A lower bound worked in full for SiNC with C–N–Si at 135°, (3e, 4o)

The model geometry is linear, with these bond lengths in Å: C–N 1.19; Si–N 1.74. From there the angle C–N–Si is set to 135°. H is the Coulomb Hamiltonian of 3 electrons in the 4 natural orbitals of a ²A″ CASSCF/def2-SVP solution, with 12 inner orbitals (11 a′, 1 a″) kept full.

Orbitals (Cs labels; main atomic weights; outer means beyond the valence shells):
1 (a″): π(C–N); N 2p 64%, C 2p 32%
2 (a″): Si 3pπ
3 (a″): π*(C–N); C 2p 59%, N 2p 35%
4 (a′): outer N d

With E_pq = Σ_σ a†_pσ a_qσ, and leaving out the constant energy of the nuclei and inner orbitals, H = Σ h_pq E_pq + ½ Σ (pq|rs)(E_pq E_rs − δ_qr E_ps). The integrals below, rounded to whole millihartrees (mEh), define this finite model, whose lower bounds say nothing about the continuum. Those not related to them by permutation symmetry are zero.
h₁₁ = −1298, h₂₂ = −762, h₃₃ = −803, h₄₄ = 292, h₁₂ = 16, h₁₃ = −122, h₂₃ = −38
(11|11) = 530, (22|22) = 346, (33|33) = 551, (44|44) = 619, (11|22) = 247, (11|33) = 517, (11|44) = 550, (22|33) = 234, (22|44) = 264, (33|44) = 515
(12|12) = 20, (13|13) = 145, (14|14) = 92, (23|23) = 21, (24|24) = 3, (34|34) = 54
(11|12) = −44, (11|13) = 86, (11|23) = 28, (12|13) = 13, (12|22) = 26, (12|23) = −17, (12|33) = −55, (12|44) = −34, (13|22) = 22, (13|23) = −31, (13|33) = 45, (13|44) = 131, (14|24) = −9, (14|34) = 63, (22|23) = −25, (23|33) = 45, (23|44) = 15, (24|34) = −5

Enclose its lowest doublet energy E by a trial state and a certificate short enough to check.

Energy bounds are rounded outwards (lower ones down, upper ones up), and floors on eigenvalues and the certificate's constant are rounded down. Gaps come from the printed energies.

The determinant Φ with occupations |2100⟩ has E₀ = 2h₁₁ + h₂₂ + (11|11) + 2(11|22) − (12|12) = −2354. These orthogonal functions have its spin:
E₃₁²Φ/2, with coupling to Φ (13|13) = 145, lies −2h₁₁ + 2h₃₃ − (11|11) + (33|33) − 2(11|22) + 2(22|33) + (12|12) − (23|23) = 984 above it
E₄₁²Φ/2, with coupling to Φ (14|14) = 92, lies −2h₁₁ + 2h₄₄ − (11|11) + (44|44) − 2(11|22) + 2(22|44) + (12|12) − (24|24) = 3320 above it
E₃₁E₃₂Φ, with coupling to Φ (13|23) = −31
E₃₂E₂₁Φ, with squared norm 2 and coupling to Φ h₁₃ + (11|13) + (12|23) + (13|22) = −31
On Φ and these, H − E₀ has the lower triangle [0; 145, 984; 92, 54, 3320; −31, 63, 0, 890; −31, −21, 63, 57, 855]. The coefficients 1, −0.14, −0.03, 0.04, 0.03 give E ≤ −2354 − 26.0443/1.0239 ≤ −2379.43. Full CI, which is numerically exact, gives E ≤ −2380.241, so the correlation energy E₀ − E is 26.241 mEh.

On 3 electrons, H is a sum over pairs of K = (h + h′)/2 + v, where h and h′ act on the pair's two electrons and v is their repulsion. A doublet has on average 1.5 singlet and 1.5 triplet pairs. Each costs at least K's lowest eigenvalue for its spin (the D condition). The normalized pair 11 has 2×(−1298)/2 + 530 = −768.0, and 12 has (−1298 − 762)/2 + 247 ± 20. Here are K's blocks, as rounded lower triangles, each with a floor on its eigenvalues that was proved by exact elimination.
Singlet 11, 12, 13, 22, 23, 33, 44: [−768.0; −50.9, −763.0; 35.4, 22.0, −388.5; 20.0, 48.1, −24.0, −416.0; 18.4, −56.0, −78.0, −62.2, −527.5; 145.0, −43.8, −22.6, 21.0, 36.8, −252.0; 92.0, −12.7, 89.1, 3.0, −7.1, 54.0, 911.0] ≥ −839.8
Singlet 14, 24, 34: [139.0; −35.0, 32.0; 133.0, −9.0, 313.5] ≥ 16.4
Triplet 12, 13, 23: [−803.0; −4.0, −678.5; 22.0, −16.0, −569.5] ≥ −805.2
Triplet 14, 24, 34: [−45.0; −17.0, 26.0; 7.0, 1.0, 205.5] ≥ −49.1
So E ≥ −1.5×839.8 − 1.5×805.2 = −2467.5, a gap of 333% of the correlation energy.

Holes give the Q condition. The full shell has the Fock elements F₁₁ = −1298 + 530 + 2×247 − 20 + 2×517 − 145 + 2×550 − 92 = 1603, F₂₂ = −762 + 346 + 2×247 − 20 + 2×234 − 21 + 2×264 − 3 = 1030, F₃₃ = −803 + 551 + 2×517 − 145 + 2×234 − 21 + 2×515 − 54 = 2060, F₄₄ = 292 + 619 + 2×550 − 92 + 2×264 − 3 + 2×515 − 54 = 3420, F₁₂ = −140, F₁₃ = 269 and F₂₃ = 60, and the energy tr(h + F) = 5542. Its 5 holes have −F for h and the same repulsion, and form 4 singlet and 6 triplet pairs.
Singlet 11, 12, 13, 22, 23, 33, 44: [−271.5; −12.7, −391.3; 26.5, 26.0, −253.8; 20.0, 86.3, −24.0, −169.0; 18.4, −62.3, −51.0, −56.6, −517.5; 145.0, −43.8, −31.5, 21.0, 42.4, −479.0; 92.0, −12.7, 89.1, 3.0, −7.1, 54.0, −1091.0] ≥ −1112.9
Singlet 14, 24, 34: [−613.8; −8.0, −845.5; 126.8, −5.0, −801.0] ≥ −865.1
Triplet 12, 13, 23: [−431.3; 0, −543.8; 28.3, 11.0, −559.5] ≥ −570.0
Triplet 14, 24, 34: [−797.8; 10.0, −851.5; 0.8, 5.0, −909.0] ≥ −909.5
So E ≥ 5542 − 4×1112.9 − 6×909.5 = −4366.6, a gap of 7570%.

Subtracting squares first does better. Let γ_pq = ⟨E_pq⟩ and Γ_pq,rs = Σ_στ ⟨a†_pσ a†_qτ a_sτ a_rσ⟩ = Γ_qp,sr = Γ_rs,pq in a real state, so that ⟨H⟩ = Σ h_pq γ_pq + ½ Σ (pr|qs) Γ_pq,rs. ‖B‖² is ⟨B†B⟩ summed over any spin components, P†_pq = a†_p↑a†_q↓ + a†_q↑a†_p↓ (one term if p = q), and σ_pq = a†_p σ a_q with Pauli's matrices.
s₁ = ‖P†₁₁ − 0.41P†₁₂ + 0.17P†₃₃ + 0.08P†₂₃‖² = 1.3779 − 1.1681γ₁₁ − 0.1745γ₂₂ − 0.0353γ₃₃ + 0.82γ₁₂ + 0.0656γ₁₃ − 0.0272γ₂₃ + 0.5Γ₁₁,₁₁ + 0.1681Γ₁₂,₁₂ + 0.1681Γ₁₂,₂₁ + 0.0064Γ₂₃,₂₃ + 0.0064Γ₂₃,₃₂ + 0.01445Γ₃₃,₃₃ − 0.82Γ₁₁,₁₂ + 0.16Γ₁₁,₂₃ + 0.17Γ₁₁,₃₃ − 0.0656Γ₁₂,₂₃ − 0.0656Γ₁₂,₃₂ − 0.1394Γ₁₂,₃₃ + 0.0272Γ₂₃,₃₃
s₂ = ‖P†₁₃ + 0.37P†₁₁ + 0.05P†₃₃‖² = 2.1394 − 1.1369γ₁₁ − 1.0025γ₃₃ − 0.84γ₁₃ + 0.06845Γ₁₁,₁₁ + Γ₁₃,₁₃ + Γ₁₃,₃₁ + 0.00125Γ₃₃,₃₃ + 0.74Γ₁₁,₁₃ + 0.0185Γ₁₁,₃₃ + 0.1Γ₁₃,₃₃
s₃ = ‖σ₁₃ − 0.15σ₃₁ + 0.05σ₂₂ + 0.04σ₃₂‖² = 0.0675γ₁₁ + 0.0123γ₂₂ + 3γ₃₃ − 0.036γ₁₂ − 2.045Γ₁₃,₁₃ − 1.0225Γ₁₃,₃₁ − 0.0075Γ₂₂,₂₂ − 0.0032Γ₂₃,₂₃ − 0.0016Γ₂₃,₃₂ + 0.9Γ₁₁,₃₃ − 0.17Γ₁₂,₂₃ − 0.085Γ₁₂,₃₂ − 0.24Γ₁₂,₃₃ + 0.024Γ₁₃,₂₃ + 0.012Γ₁₃,₃₂ − 0.012Γ₂₂,₂₃
s₄ = ‖P†₂₂ + 0.86P†₁₁ + 0.13P†₃₃‖² = 1.7565 − 0.7396γ₁₁ − γ₂₂ − 0.0169γ₃₃ + 0.3698Γ₁₁,₁₁ + 0.5Γ₂₂,₂₂ + 0.00845Γ₃₃,₃₃ + 0.86Γ₁₁,₂₂ + 0.1118Γ₁₁,₃₃ + 0.13Γ₂₂,₃₃
s₅ = ‖σ₄₄‖² = 3γ₄₄ − 3Γ₄₄,₄₄
s₆ = ‖P†₂₂ + 0.39P†₁₃ + 0.36P†₁₂‖² = 1.5634 − 0.2817γ₁₁ − 1.1296γ₂₂ − 0.1521γ₃₃ − 0.72γ₁₂ − 0.2808γ₂₃ + 0.1296Γ₁₂,₁₂ + 0.1296Γ₁₂,₂₁ + 0.1521Γ₁₃,₁₃ + 0.1521Γ₁₃,₃₁ + 0.5Γ₂₂,₂₂ + 0.2808Γ₁₂,₁₃ + 0.72Γ₁₂,₂₂ + 0.2808Γ₁₂,₃₁ + 0.78Γ₁₃,₂₂

In ⟨H⟩ − 107s₁ − 134.7s₂ − 98s₃ − 19.5s₄ − 435.3s₅ − 61.9s₆, these coefficients change:
constant: −1.3779×107 − 2.1394×134.7 − 1.7565×19.5 − 1.5634×61.9 ≥ −566.64
γ₁₁: −1298 + 1.1681×107 + 1.1369×134.7 − 0.0675×98 + 0.7396×19.5 + 0.2817×61.9 ≈ −994.63
γ₂₂: −762 + 0.1745×107 − 0.0123×98 + 19.5 + 1.1296×61.9 ≈ −655.11
γ₃₃: −803 + 0.0353×107 + 1.0025×134.7 − 3×98 + 0.0169×19.5 + 0.1521×61.9 ≈ −948.44
γ₄₄: 292 − 3×435.3 = −1013.9
γ₁₂: 32 − 0.82×107 + 0.036×98 + 0.72×61.9 ≈ −7.64
γ₁₃: −244 − 0.0656×107 + 0.84×134.7 ≈ −137.87
γ₂₃: −76 + 0.0272×107 + 0.2808×61.9 ≈ −55.71
Γ₁₁,₁₁: 265 − 0.5×107 − 0.06845×134.7 − 0.3698×19.5 ≈ 195.07
Γ₁₂,₁₂: 247 − 0.1681×107 − 0.1296×61.9 ≈ 220.99
Γ₁₂,₂₁: 20 − 0.1681×107 − 0.1296×61.9 ≈ −6.01
Γ₁₃,₁₃: 517 − 134.7 + 2.045×98 − 0.1521×61.9 ≈ 573.3
Γ₁₃,₃₁: 145 − 134.7 + 1.0225×98 − 0.1521×61.9 ≈ 101.09
Γ₂₂,₂₂: 173 + 0.0075×98 − 0.5×19.5 − 0.5×61.9 ≈ 133.04
Γ₂₃,₂₃: 234 − 0.0064×107 + 0.0032×98 ≈ 233.63
Γ₂₃,₃₂: 21 − 0.0064×107 + 0.0016×98 ≈ 20.47
Γ₃₃,₃₃: 275.5 − 0.01445×107 − 0.00125×134.7 − 0.00845×19.5 ≈ 273.62
Γ₄₄,₄₄: 309.5 + 3×435.3 = 1615.4
Γ₁₁,₁₂: −88 + 0.82×107 = −0.26
Γ₁₁,₁₃: 172 − 0.74×134.7 ≈ 72.32
Γ₁₁,₂₂: 20 − 0.86×19.5 = 3.23
Γ₁₁,₂₃: 26 − 0.16×107 = 8.88
Γ₁₁,₃₃: 145 − 0.17×107 − 0.0185×134.7 − 0.9×98 − 0.1118×19.5 ≈ 33.94
Γ₁₂,₁₃: 56 − 0.2808×61.9 ≈ 38.62
Γ₁₂,₂₂: 52 − 0.72×61.9 ≈ 7.43
Γ₁₂,₂₃: −34 + 0.0656×107 + 0.17×98 ≈ −10.32
Γ₁₂,₃₁: 26 − 0.2808×61.9 ≈ 8.62
Γ₁₂,₃₂: 44 + 0.0656×107 + 0.085×98 ≈ 59.35
Γ₁₂,₃₃: −62 + 0.1394×107 + 0.24×98 ≈ −23.56
Γ₁₃,₂₂: −34 − 0.78×61.9 ≈ −82.28
Γ₁₃,₂₃: −110 − 0.024×98 ≈ −112.35
Γ₁₃,₃₂: −62 − 0.012×98 ≈ −63.18
Γ₁₃,₃₃: 90 − 0.1×134.7 = 76.53
Γ₂₂,₂₃: −50 + 0.012×98 ≈ −48.82
Γ₂₂,₃₃: 21 − 0.13×19.5 ≈ 18.47
Γ₂₃,₃₃: 90 − 0.0272×107 ≈ 87.09
Sharing each, unrounded, among its equal moments gives new integrals, and a new K.
Singlet 11, 12, 13, 22, 23, 33, 44: [−604.49; −2.89, −609.89; 2.39, 9.69, −297.15; 3.23, 2.55, −58.18, −389.04; 6.28, −9.95, −89.68, −54.22, −547.68; 33.94, −16.66, 5.37, 18.47, 41.89, −401.20; 92.00, −12.73, 89.10, 3.00, −7.07, 54.00, 2216.90] ≥ −612.44
Singlet 14, 24, 34: [−362.26; −44.91, −567.51; 159.53, −3.93, −412.17] ≥ −588.49
Triplet 12, 13, 23: [−597.87; 1.07, −499.33; −0.37, −26.50, −588.62] ≥ −597.89
Triplet 14, 24, 34: [−546.26; −26.91, −573.51; 33.53, 6.07, −520.17] ≥ −597.65
So E ≥ −566.64 − 1.5×612.44 − 1.5×597.89 ≥ −2382.14, a gap of 7.2%, and with the short trial state −2382.14 ≤ E ≤ −2379.43.

What each square buys, with the weights optimized afresh each time:
square | E ≥ with those up to it | E ≥ with all but it
s₁ | −2431.7 | −2388.7
s₂ | −2393.6 | −2426.9
s₃ | −2388.2 | −2391.4
s₄ | −2386.0 | −2386.8
s₅ | −2384.0 | −2384.2
s₆ | −2382.1 | −2384.0

A semidefinite program over all squares of aa, a†a† and a†a (DQG) certifies −2380.803 (a gap of 2.1%, in 0.02 s). Adding T1 and T2′, the sums of two squares of cubic operators whose three-electron terms cancel, gives −2380.242 (exact but for rounding).